The electric field gradient at S1 in 3,4-dimethylenethiophene from energy bounds alone

3,4-Dimethylenethiophene, C₆H₆S, is the planar ring S–CH–C(CH₂)–C(CH₂)–CH, numbered 1 to 5 in that order, with C6 on C3 and C7 on C4. The ring atoms lie on a circle in the yz plane, with z pointing from its centre to S1 and numbers increasing from +z towards +y, and outside bonds are radial (120° angles within substituents). Its bonds, and their symmetric copies, are S1–C2 = 1.67, C2–C3 = 1.45, C3–C4 = 1.51, C3–C6 = 1.36 and C–H = 1.09 Å. Ĥ is the Coulomb Hamiltonian of 8 π electrons (50 more are frozen) in 7 orbitals: π₁² π₂² π₃² π₄² of Hartree–Fock (RHF) in cc-pVDZ, and the 3 virtual π combinations closest to the STO-3G space. Its rounded integrals define a finite-basis problem, not the continuum one. Energies are in mEh, with totals counted from E(RHF) = −628.102 Eh. The Fock levels are π₁ −535 (33% on S1), π₂ −398 (34% on S1), π₃ −378 (19% each on C2 and C5), π₄ −224 (26% each on C2 and C5), π₅ 105 (26% on S1), π₆ 278 (17% each on C3 and C4) and π₇ 411 (32% each on C3 and C4). Percentages are uncertified weights of orbitals on atoms and, below, of vectors in excitations i → a of the RHF determinant (only the largest are listed).

ψ is the lowest of 254 ¹A₁ states (in C₂v), and A is the electric field gradient at S1, Σq(3x² − r²)/r⁵ over all other charges q, about that nucleus (in a.u.). Operators are projected on these states. Enclose ⟨A⟩ in ψ from the concavity of the lowest energy of Ĥ + λA, using a sharp floor under the second level and these trial states, found anew at each λ in fixed orbitals: configuration interaction truncated by excitation rank. Bounds are rounded outwards. Widths are taken from the printed bounds; other table entries, intermediate steps and diagnostics use unrounded values.

As exceptions, the worked example's bounds on ⟨A⟩, its δ, each λ* and ratios quoted in the text come from the printed numbers. The Ritz bound U is rounded up, and Temple's L down.

Shell by shell, RHF gives 5.519 (nuclei and frozen electrons) − 2×1.212 (π₁) − 2×1.274 (π₂) + 2×0.007 (π₃) + 2×0.006 (π₄) ≈ 0.57. A's spectrum lies between A₋ = −3.85 and A₊ = 5.61. With ψ as a trial state, the lowest ¹A₁ level of Ĥ + λ(A − 0.6) obeys E₀(λ) ≤ E₀(0) + λ(⟨A⟩ − 0.6). So ⟨A⟩ is enclosed by a Ritz bound U ≥ E₀(0) and Temple's L = E − σ²/(β − E) ≤ E₀(±λ), where E and σ are a trial state's mean energy and spread. β is the second level (at λ = 0, 36% π₄² → π₅²) rounded down, and is proved by an untimed Cholesky factorization after lifting the lowest state. λ is in mEh per a.u.

CISDT (131 functions) has U = −81.7. At λ = 50, L = −171.26 − 112.33²/(−14 + 171.26) ≈ −251.5, so ⟨A⟩ ≥ 0.6 + (−251.5 + 81.7)/50 ≈ −2.8. At λ = −50, L = −118.89 − 61.298²/(160 + 118.89) ≈ −132.4, so ⟨A⟩ ≤ 0.6 + (−81.7 + 132.4)/50 ≈ 1.7.
λ | E | σ | β | L | ⟨A⟩
−100 | −248.4 | 56.6 | 66 | −258.7 | ≤ 2.4
−50 | −118.9 | 61.3 | 160 | −132.4 | ≤ 1.7
−20 | −82.3 | 76.3 | 155 | −106.9 | ≤ 1.9
−10 | −79.4 | 81.2 | 141 | −109.3 | ≤ 3.4
0 | −81.7 | 85.9 | 123 | −117.8 | –
10 | −89.5 | 90.8 | 102 | −132.6 | ≥ −4.5
20 | −102.9 | 95.9 | 77 | −154.1 | ≥ −3.1
50 | −171.3 | 112 | −14 | −251.5 | ≥ −2.8
100 | −341.6 | 135 | −199 | −470.2 | ≥ −3.3

Summed over excited states, the uncertified curvature −E₀″(0) is χ = 2×1.13²/211 (36% π₄² → π₅²) + 2×1.16²/280 (16% π₃ π₄ → π₅²) + 2×1.85²/337 (19% π₂ → π₅) + 2×1.05²/394 (28% π₂ → π₆) + … ≈ 0.0569. If the uncertainty δ = U − L(0) = 36.1 and χ stayed constant, ±λ would give a width of 2δ/λ + χλ, which is least, 4.1, at λ* = √(72.2/0.0569) ≈ 36. Of the actual 4.5, rounding aside, about 59% comes from curvature, 36% from the errors of L and the rest from the error of U. Upper bounds E cannot replace L: doing so at λ = ±2 would claim [0.038, 0.149], and miss the true −0.004.

For each trial space, trying round λ in a range set by λ*, the excitation gap and A's spread, and with the width in units of 0.578, the distance from RHF's 0.574 to the uncertified true −0.004:
trial | dimension | ms each | δ | λ* | best λ tried | lower | upper | width
RHF | 1 | <0.1 | 450 | 130 | 20, −50 | A₋ | A₊ | 16
CISD | 49 | 0.4 | 39 | 37 | 20, −50 | −3.7 | 2.2 | 10
CISDT | 131 | 1 | 36 | 36 | ±50 | −2.8 | 1.7 | 7.8
CISDTQ | 218 | 2 | 1.2 | 6.5 | ±5 | −0.43 | 0.35 | 1.3
CISDTQ5 | 248 | 2 | 0.92 | 5.7 | ±5 | −0.36 | 0.31 | 1.2

From CISDT to CISDTQ5, δ shrinks 39-fold and the width 6.7-fold. The RHF value, 0.574, is first excluded by CISDTQ, and CISDTQ5 proves that correlation in this space lowers ⟨A⟩ by 0.26 to 0.94 a.u. The sign of ⟨A⟩ is left open. Of the uncertified shift, −0.578, changes of occupation (chiefly π₃ −0.074, π₄ −0.183, π₅ +0.194, π₆ +0.081 and π₇ +0.047) supply −0.290. The other −0.288 is off-diagonal, A_pq times the density matrix, with its largest terms from π₂–π₅ (2×1.48×(−0.0410) ≈ −0.12), π₁–π₅ (2×1.45×(−0.0371) ≈ −0.11) and π₁–π₂ (2×1.25×(−0.0155) ≈ −0.039).